Density-matrix conditions for a seven-site cluster with 12 bonds in the attractive Hubbard model

The seven sites have one orbital each, and the 12 bonds are 1–2–…–7, 1–4, 1–5, 2–4, 2–5, 2–7 and 3–5. The Hamiltonian is H = −t Σ hᵢⱼ + U Σ nᵢ↑nᵢ↓, where hᵢⱼ = Σσ (c†ᵢσ cⱼσ + h.c.) hops along a bond. Here t = 1 and U = −2, so energies are in units of t.

We bound E₀, the lowest energy of this finite lattice model with four electrons and any spin, by minimizing ⟨H⟩ under conditions that every two-electron density matrix obeys. The dual solutions are verified in interval arithmetic.

Bounds are rounded outwards (lower ones down, upper ones up). Gaps, gains and their percentages come from the printed numbers.

The one-electron levels are −3.815, −1.061, 0 (twice), 1.136, 1.740 and 2, so four free electrons close a shell below a gap of 1.061. The best determinant found gives E₀ ≤ −11.0949 and a Lanczos vector of spin 0 over 441 determinants gives E₀ ≤ −11.3986, a correlation energy of 0.3037.

Averaged over spin rotations and the four permutations of the sites that preserve H, the one- and two-electron density matrices have 245 distinct entries, which fix ⟨H⟩ and are tied by ⟨Σnᵢ⟩ = 4 and ⟨c†c(Σnᵢ − 4)⟩ = 0. Condition D asks for ⟨A†A⟩ ≥ 0 for every combination A of products cc, which gives blocks of 28 singlet and 21 triplet pairs. Alone, it lets all 6 electron pairs take the ground state of two electrons with the one-body terms divided by 3. That energy is at least −3.2162 for a singlet and −1.6254 for a triplet, so E₀ ≥ 6×(−3.2162) = −19.2972. This puts 3.55 electrons in one orbital.

Q does the same for c†c†, and G for c†c less a constant, with 49 charge and 49 spin operators. T1 and T2 ask for ⟨A†A + AA†⟩ ≥ 0 with A made of ccc or of c†cc, in which three-electron terms cancel; T2 has 343 spin-½ and 147 spin-3/2 operators. Symmetry splits the blocks further.

conditions | largest block | seconds | E₀ ≥ | gap/correlation energy
DQ | 14 | 0.1 | −15.622 | 1391%
DG | 21 | 0.1 | −11.4260 | 9.0%
DQG | 21 | 0.1 | −11.4105 | 3.9%
DQG + T1 | 40 | 0.3 | −11.4082 | 3.2%
DQG + T2 terms within a bond | 34 | 0.2 | −11.4105 | 3.9%
DQG + T2 terms on any two sites | 55 | 0.3 | −11.4071 | 2.8%
DQG + T1 + T2 | 124 | 2.2 | −11.3993 | 0.23%

The optima found violate the missing conditions by these lowest eigenvalues, for A with a unit vector of coefficients over distinct products of spin orbitals.

optimum | Q (singlet, triplet) | G (charge, spin) | T1 (spin ½, 3/2) | T2 (spin ½, 3/2)
D | −0.86, −0.86 | −0.51, −3.5 | −0.93, −0.93 | −3.5, −3.5
DQ | imposed | −0.76, −1.5 | −0.26, −0.26 | −1.5, −1.5
DG | −0.0081, ≥ 0 | imposed | −0.0090, ≥ 0 | −0.014, −0.0040
DQG | imposed | imposed | −0.0028, ≥ 0 | −0.0052, −0.0030
DQG + T1 | imposed | imposed | imposed | −0.0022, −0.0020

A most violated T2 operator at the DQG optimum has 1%, 52% and 47% of its weight on one, two and three sites. Of the 0.0112 that T1 and T2 gain together, T1 alone brings 21% and T2 within bonds 0%. Taking one block out of DQG lowers its unrounded bound by 3.937 for G's spin block, 0.015 for Q's singlets, 0.008 for D's singlets, 0.002 for D's triplets and 0.001 for G's charge block, and by under 0.001 for Q's triplets. Some of the uncertified optimal moments compare with the symmetry-averaged trial state's as follows.

moment | DQ | DQG | all five | trial state
⟨n₁⟩ | 0.578 | 0.323 | 0.321 | 0.321
⟨n₂⟩ | 0.646 | 0.471 | 0.468 | 0.468
⟨n₄⟩ | 0.652 | 0.549 | 0.547 | 0.547
⟨n₆⟩ | 0.450 | 0.932 | 0.937 | 0.937
⟨n₁↑n₁↓⟩ | 0.793 | 0.044 | 0.042 | 0.041
⟨n₂↑n₂↓⟩ | 0.849 | 0.079 | 0.075 | 0.074
⟨n₄↑n₄↓⟩ | 0.886 | 0.104 | 0.102 | 0.101
⟨n₆↑n₆↓⟩ | 0.647 | 0.323 | 0.325 | 0.325
⟨h₁₂⟩ | 0.434 | 0.686 | 0.688 | 0.688
⟨h₁₄⟩ | 0.397 | 0.821 | 0.821 | 0.821
⟨h₂₄⟩ | 0.470 | 0.860 | 0.864 | 0.864
⟨h₂₅⟩ | 0.493 | 0.904 | 0.905 | 0.905
⟨h₂₇⟩ | 0.286 | 0.386 | 0.380 | 0.379
⟨S₁·S₂⟩ | −0.036 | −0.041 | −0.042 | −0.042
⟨S₁·S₄⟩ | −0.029 | −0.057 | −0.057 | −0.057
⟨S₂·S₄⟩ | −0.037 | −0.062 | −0.063 | −0.063
⟨S₂·S₅⟩ | −0.044 | −0.066 | −0.068 | −0.068
natural occupation 1 | 1.480 | 1.979 | 1.980 | 1.980
natural occupation 2 | 0.520 | 1.862 | 1.869 | 1.870
natural occupation 3 | 0.520 | 0.124 | 0.124 | 0.123
natural occupation 4 | 0.520 | 0.011 | 0.009 | 0.009

As U varies, the first three rungs give these lower bounds.

U | best determinant | trial spin | E₀ ≤ | DQ | DG | DQG | last gap/correlation energy
−4 | −12.993 | 0 | −13.637 | −26.606 | −13.742 | −13.696 | 9.2%
1 | −9.0962 | 0 | −9.1689 | −9.241 | −9.1754 | −9.1726 | 5.1%
2 | −8.454 | 0 | −8.719 | −8.924 | −8.746 | −8.738 | 7.2%
4 | −7.593 | 0 | −8.100 | −8.587 | −8.205 | −8.181 | 16%
8 | −6.421 | 0 | −7.430 | −8.348 | −7.735 | −7.699 | 27%
16 | −5.234 | 0 | −6.865 | −8.220 | −7.403 | −7.363 | 31%